Effective mass along ∇y from the ground state's density, in a body-centred orthorhombic lattice with space group I2₁2₁2₁

In the infinite continuum, H = −∇² + (∇²√ρ)/√ρ has ground state √ρ, where

ρ = 1 − 0.7 C₁ + 0.25 C₂ − 0.25 C₃
C₁ = sin x cos y
C₂ = cos x sin z
C₃ = sin y cos z

The coordinates are the phases of the reciprocal basis vectors, in which ∇² = ∂x² + 1.5∂y² + 2∂z². For small k along ∇y the lowest band is φ|k|². Bound φ = m/m*, which is also a mean-field condensate's superfluid fraction at this density.

Bounds are rounded outwards (lower ones down, upper ones up). Percentages come from the printed numbers.

For periodic u, the state √ρ exp(iκ(y + u)) has energy κ²J, where J = ⟨ρ|∇(y + u)|²⟩ is a mean over the cell. The best u is exact to order κ², so φ = min J/1.5. Subdividing the cell proves 0.25 ≤ ρ ≤ 1.75, so φ ≥ 0.25. By Cauchy–Schwarz, any conserved current also gives a lower bound. A uniform one gives φ ≥ 1/⟨1/ρ⟩ ≥ 0.81, and straight streamlines (Leggett) the mean of each line's harmonic mean, φ ≥ 0.84. At fixed y, ρ averages to 1, so no u(y) improves on φ ≤ 1.

Any u has a residual r = ∇·ρ∇(y + u), and correcting it would lower J by exactly ⟨r (−∇·ρ∇)⁻¹ r⟩. Replacing ρ there by its extremes puts the minimum between J − R/0.25 and J − R/1.75, where R = ⟨r (−∇²)⁻¹ r⟩. These nine waves are needed, with −∇²f = tf:

wave | t | mean square
f₁ = sin x sin y | 2.5 | 1/4
f₂ = cos y cos z | 3.5 | 1/4
f₃ = sin x cos z | 3 | 1/4
f₄ = sin 2y | 6 | 1/2
f₅ = sin 2x sin y sin z | 7.5 | 1/8
f₆ = sin x cos 2y cos z | 9 | 1/8
f₇ = cos 2x sin 2y | 10 | 1/4
f₈ = cos x cos y sin 2z | 10.5 | 1/8
f₉ = sin 2y cos 2z | 14 | 1/4

∇y·∇C₁ = −1.5 f₁, ∇y·∇C₂ = 0 and ∇y·∇C₃ = 1.5 f₂. So u = 0 has r = 1.05 f₁ − 0.375 f₂ and R = 1.05²×(1/4)/2.5 + 0.375²×(1/4)/3.5 ≈ 0.1203, giving 0.679 ≤ φ ≤ 0.955, which gains nothing from below. Next vary u in f₁ and f₂.

−∇·(C₁∇f₁) = (3/4) f₄ − (5/4) f₇
−∇·(C₂∇f₁) = (7/4) f₅
−∇·(C₃∇f₁) = (1/2) f₃ − 2 f₆
−∇·(C₁∇f₂) = f₃ + (5/2) f₆
−∇·(C₂∇f₂) = (11/4) f₈
−∇·(C₃∇f₂) = (3/4) f₄ + (7/4) f₉

With coefficients c₁ and c₂, J = 1.5 − 0.525 c₁ + 0.1875 c₂ + 0.625 c₁² + 0.875 c₂². Near its minimum, u = 0.42 f₁ − 0.11 f₂ has J ≈ 1.3797 and
r = 0.01 f₂ − 0.0245 f₃ + 0.199875 f₄ − 0.18375 f₅ − 0.4025 f₆ − 0.3675 f₇ + 0.075625 f₈ − 0.048125 f₉.
Then R ≈ 0.00969 (its largest parts being 35% from f₇, 34% from f₄ and 23% from f₆), so 0.893 ≤ φ ≤ 0.917. The best u has the symmetry of ∇y·∇ρ, and all such waves up to a cutoff give:

symmetrized waves in u | J/1.5 ≤ | φ ≥ | φ ≤ | width/(1 − φ) | time
3 with t ≤ 3.5 | 0.920 | 0.894 | 0.917 | 26% | 0.8 ms
8 with t ≤ 9 | 0.9154 | 0.9040 | 0.9138 | 11% | 0.7 ms
19 with t ≤ 17 | 0.9122 | 0.9106 | 0.9120 | 1.6% | 0.8 ms
44 with t ≤ 27 | 0.91173 | 0.91146 | 0.91169 | 0.26% | 5 ms
97 with t ≤ 47.5 | 0.911641 | 0.911614 | 0.911638 | 0.027% | 2 ms
216 with t ≤ 79.5 | 0.9116318 | 0.9116299 | 0.9116316 | 0.0019% | 9 ms

So 1.0969343 ≤ m*/m ≤ 1.0969364. Second order in ρ − 1 gives 1 − 0.1203/1.5, which is provably too high, by about 9.2% of 1 − φ. Along ∇x, φ lies in [0.9411, 0.9412], so that direction is lighter. Along ∇z, φ lies in [0.9791, 0.9792], so that direction is lighter.

Changing the modulation gives:

ρ | second order | certified φ
1 − 0.35 C₁ + 0.125 C₂ − 0.125 C₃ | 0.9800 | [0.9795, 0.9796]
1 + 0.25 C₂ − 0.25 C₃ | 0.9933 | [0.9932, 0.9933]
1 − 0.7 C₁ − 0.25 C₃ | 0.9198 | [0.9122, 0.9123]
1 − 0.7 C₁ + 0.25 C₂ | 0.9265 | [0.9198, 0.9199]